Band bottom of a body-centred orthorhombic array of quantum dots with space group Ibca

A particle in the infinite continuum has H = −∇²/(4π²) + V. The cell is spanned by perpendicular vectors of lengths 1, 0.8 and 1.25, with the extra translation (1/2, 1/2, 1/2). With centres in fractional coordinates, V = −2.5 in balls of radius 0.09 centred at (0.15, 0.15, 0.65), (0.15, 0.35, 0.15), (0.15, 0.65, 0.35), (0.15, 0.85, 0.85), (0.35, 0.15, 0.35), (0.35, 0.35, 0.85), (0.35, 0.65, 0.65) and (0.35, 0.85, 0.15); and V = 0 elsewhere. Bound its least energy E₀.

Bounds are rounded outwards (lower ones down, upper ones up), and each term in a sum's upper bound is rounded up. Percentage widths come from the printed numbers.

The balls fill f = 16×(4π/3)×0.09³ ≈ 0.048858 of the cell. So ⟨V⟩ ≈ −0.122145, its variance is σ² ≈ 0.29044, and −2.5 ≤ E₀ ≤ −0.1221. Wave vectors are listed in the reciprocal basis, so exp(2πi G·r) is periodic for integers G = (h, j, l) with h + j + l even, and |G|² = h² + 1.5625j² + 0.64l². The ground state is periodic, and every wave but the constant has kinetic energy t = |G|² ≥ 1.64. Temple's bound fails, since 1.64 − 2.5 doesn't exceed ⟨V⟩. Capping all those t at 1.64 lowers H to 1.64 + V minus 1.64 times the projector on the constant. So E is a lower bound if 1.64 + V − E is positive, with harmonic mean at least 1.64. At E = −1.0507 that mean is 1/(0.048858/0.1907 + 0.951142/2.6907) ≈ 1.64016.

The Fourier coefficients are V(G) = V f F S, where F = 3(sin x − x cos x)/x³ at x = 2π|G| × radius, and S is the mean of exp(−2πi G·r) over the centres. Let w sum |V(G)|² over a set of equivalent G, so that by Parseval the w total σ². Among the first shells, it vanishes for (1, 0, 1), (0, 1, 1) and (1, 1, 0). Off the constant, H ≥ t − 2.5, so by the Schur complement any E below −0.86 with Σ w/(t − 2.5 − E) ≤ ⟨V⟩ − E is a lower bound. Try E = −0.8601, with F and w calculated from unrounded values:

G | count | t | x | F | S | w | w/(t − 1.6399) ≤
(0, 0, 2) | 2 | 2.56 | 0.90 | 0.920 | −0.309 | 0.002414 | 0.00263
(2, 0, 0) | 2 | 4 | 1.13 | 0.878 | −0.309 | 0.00220 | 0.00094
(1, 1, 2) | 8 | 5.1225 | 1.28 | 0.845 | −0.452 | 0.01745 | 0.00502
(2, 1, 1) | 8 | 6.2025 | 1.41 | 0.815 | 0.452 | 0.01622 | 0.00356
(0, 2, 0) | 2 | 6.25 | 1.41 | 0.814 | −0.309 | 0.00189 | 0.00041

The remaining 0.25027, or 86% of σ², has t ≥ 6.56 and adds at most 0.05087. The total, 0.06343, is under ⟨V⟩ − E ≥ 0.73795, so E₀ ≥ −0.8601, which beats −1.0507.

In real space, cut out a ball of radius 0.17 around each dot, with a free (Neumann) wall, which can only lower the energy. These don't overlap, and H ≥ 0 between them. At E = −0.407 the radial solution sin(qr)/r has q ≈ 9.090, no node, and u′/u ≈ −2.5970 at r = 0.09. The outer solution, with decay rate 4.00846 and no slope at the wall, has the lower value −2.5972 there. Joined, they make a positive u with Hu ≥ Eu, so E₀ ≥ −0.407, which is better than −0.8601.

Now keep all waves below t = Λ, and write [g] for a function's matrix in them. Schur's bound subtracts ([V²] − [V]²)/(Λ − 2.5 − E) from [V]. Capping the kinetic energy at Λ replaces [V] by [1/(Λ + V − E)]⁻¹ − Λ + E, since a positive g is at least [1/g]⁻¹. Either way, E is a lower bound if t plus that matrix has no eigenvalue below E.

waves | Λ | Ritz (upper) | Schur | capped | width/(⟨V⟩ − E₀) | time
1 | 1.64 | −0.12 | −1.15 | −1.06 | 4113% | 5 ms
15 | 4 | −0.12 | −0.29 | −0.28 | 700% | 5 ms
55 | 8.81 | −0.132 | −0.176 | −0.173 | 179% | 10 ms
147 | 17.6 | −0.139 | −0.154 | −0.153 | 61% | 37 ms
395 | 33.3 | −0.1439 | −0.1480 | −0.1478 | 17% | 0.3 s
993 | 61.4 | −0.1450 | −0.1465 | −0.1465 | 6.6% | 2.8 s

So −0.1465 ≤ E₀ ≤ −0.1450. The table's percentages take ⟨V⟩ − E₀ as 0.022855. From 147 waves on, the width falls about as Λ^−1.8. The Ritz state has kinetic energy 0.027, and 6.9% of its weight in the balls, which fill 4.9%.

Second-order perturbation theory has Σw/t ≈ 0.00094 + 0.00055 + 0.00341 + 0.00262 + 0.00030, plus at most 0.03816. Its energy, in [−0.1682, −0.1299], isn't placed on either side of E₀ by these bounds.

At other strengths:

V scaled by | ⟨V⟩ | capped, one wave | E₀ from 395 waves
−1 | 0.1221 | 0.0489 | [0.1036, 0.1058]
0.25 | −0.0305 | −0.0472 | [−0.03194, −0.03175]
1 | −0.1221 | −1.0507 | [−0.1478, −0.1439]
4 | −0.4886 | −8.4548 | [−1.29, −1.08]